One electron in SiH₂¹⁵⁺, with neighbouring nuclei 0.5 bohr apart

Nuclei of charges 14, 1 and 1 are fixed at the corners of an equilateral triangle of side 0.5 bohr. In atomic units and in the continuum, an electron has h = −∇²/2 − Σ Zₖ/rₖ. Bound its lowest level E.

Final and intermediate bounds are rounded outwards (lower ones down, upper ones up), with their coefficients rounded in the safe direction. Gaps come from the printed bounds.

1. The united atom. With kinetic shares 7/8, 1/16, 1/16, h is an average of atoms of charge 16, so E ≥ −16²/2 = −128.

2. A ball around each nucleus. For any vector field F, −∇² ≥ div F − F². Take F outward, of size Z(1 − x²) with x = r/a, in disjoint balls of radius a, and zero outside. In a ball that leaves the potential −W, with W ≤ Z²(1 − x²)²/2 + 2Zx/a + Σ Zₖ/(dₖ − ax), summed over the other nuclei at distances dₖ. That sum is convex, so it lies below its chord. The resulting quartic is convex for x ≥ 0.6, and below that x² − x⁴/2 ≥ 0.82x². Outside the balls the attraction is harmonic, so it peaks on a surface, where it's below W. Hence E ≥ −max W.
Nucleus 1, a = 0.4: the chord runs from 2/0.5 = 4 to 2/0.1 = 20, so
W ≤ 102 + 86x − 196x² + 98x⁴ ≤ max(102 + 86²/(4·160.72), 90) ≤ 113.6.
Nuclei 2 and 3, a = 0.1: the chord runs from 15/0.5 = 30 to 15/0.4 = 37.5, so
W ≤ 30.5 + 27.5x − x² + x⁴/2 ≤ max(30.5 + 0.6·27.5 − 0.36·0.82, 57.5) = 57.5.
So E ≥ −113.6.

3. A trial state. Put e^(−s) at nucleus 1, with s = 14r. Its kinetic energy is (1/2)·14², and its potential is 14·v(s), with v = 1/s − (1/s + 1)e^(−2s).
Charge 14 at the centre: v = 1.
Charge 2 at distance 0.5: s = 7 and v ≥ 0.14285.
So E ≤ (1/2)·14² − 14·(14 + 2·0.14285) ≤ −101.9.

Result: −113.6 ≤ E ≤ −101.9. Relative to the trial state's total binding, 101.9, the gaps are 25.6% (united atom) and 11.5% (balls). The nuclei repel by 29/0.5 = 58, so the total is at least −55.6, above the −98 of separated nuclei.

Second case. Nuclei of charges 14, 1 and 1 are fixed at the corners of an equilateral triangle of side 1.65 bohr.

1. The united atom. As in the last case.

2. A ball around each nucleus.
Nucleus 1, a = 1.32: the chord runs from 2/1.65 ≤ 1.213 to 2/0.33 ≤ 6.061, so
W ≤ 99.213 + 26.07x − 196x² + 98x⁴ ≤ max(99.213 + 26.07²/(4·160.72), 27.283) ≤ 100.28.
Nuclei 2 and 3, a = 0.33: the chord runs from 15/1.65 ≤ 9.091 to 15/1.32 ≤ 11.37, so
W ≤ 9.591 + 8.340x − x² + x⁴/2 ≤ max(9.591 + 0.6·8.340 − 0.36·0.82, 17.431) ≤ 17.44.
So E ≥ −100.28.

3. A trial state. Put e^(−s) at nucleus 1, with s = 14r. Its kinetic energy is (1/2)·14², and its potential is 14·v(s), with v = 1/s − (1/s + 1)e^(−2s).
Charge 14 at the centre: v = 1.
Charge 2 at distance 1.65: s = 23.1 and v ≥ 0.043290.
So E ≤ (1/2)·14² − 14·(14 + 2·0.043290) ≤ −99.21.

Result: −100.28 ≤ E ≤ −99.21. Relative to the trial state's total binding, 99.21, the gaps are 29.0% (united atom) and 1.1% (balls). The nuclei repel by 29/1.65 ≥ 17.57, so the total is at least −82.71, above the −98 of separated nuclei.

Third case. Nuclei of charges 14, 1 and 1 are fixed at the corners of an equilateral triangle of side 2 bohr.

1. The united atom. As in the last case.

2. A ball around each nucleus.
Nucleus 1, a = 1.6: the chord runs from 2/2 = 1 to 2/0.4 = 5, so
W ≤ 99 + 21.5x − 196x² + 98x⁴ ≤ max(99 + 21.5²/(4·160.72), 22.5) ≤ 99.72.
Nuclei 2 and 3, a = 0.4: the chord runs from 15/2 = 7.5 to 15/1.6 = 9.375, so
W ≤ 8 + 6.875x − x² + x⁴/2 ≤ max(8 + 0.6·6.875 − 0.36·0.82, 14.375) ≤ 14.38.
So E ≥ −99.72.

3. A trial state. Put e^(−s) at nucleus 1, with s = 14r. Its kinetic energy is (1/2)·14², and its potential is 14·v(s), with v = 1/s − (1/s + 1)e^(−2s).
Charge 14 at the centre: v = 1.
Charge 2 at distance 2: s = 28 and v ≥ 0.035714.
So E ≤ (1/2)·14² − 14·(14 + 2·0.035714) ≤ −98.99.

Result: −99.72 ≤ E ≤ −98.99. Relative to the trial state's total binding, 98.99, the gaps are 29.3% (united atom) and 0.74% (balls). The nuclei repel by 29/2 = 14.5, so the total is at least −85.22, above the −98 of separated nuclei.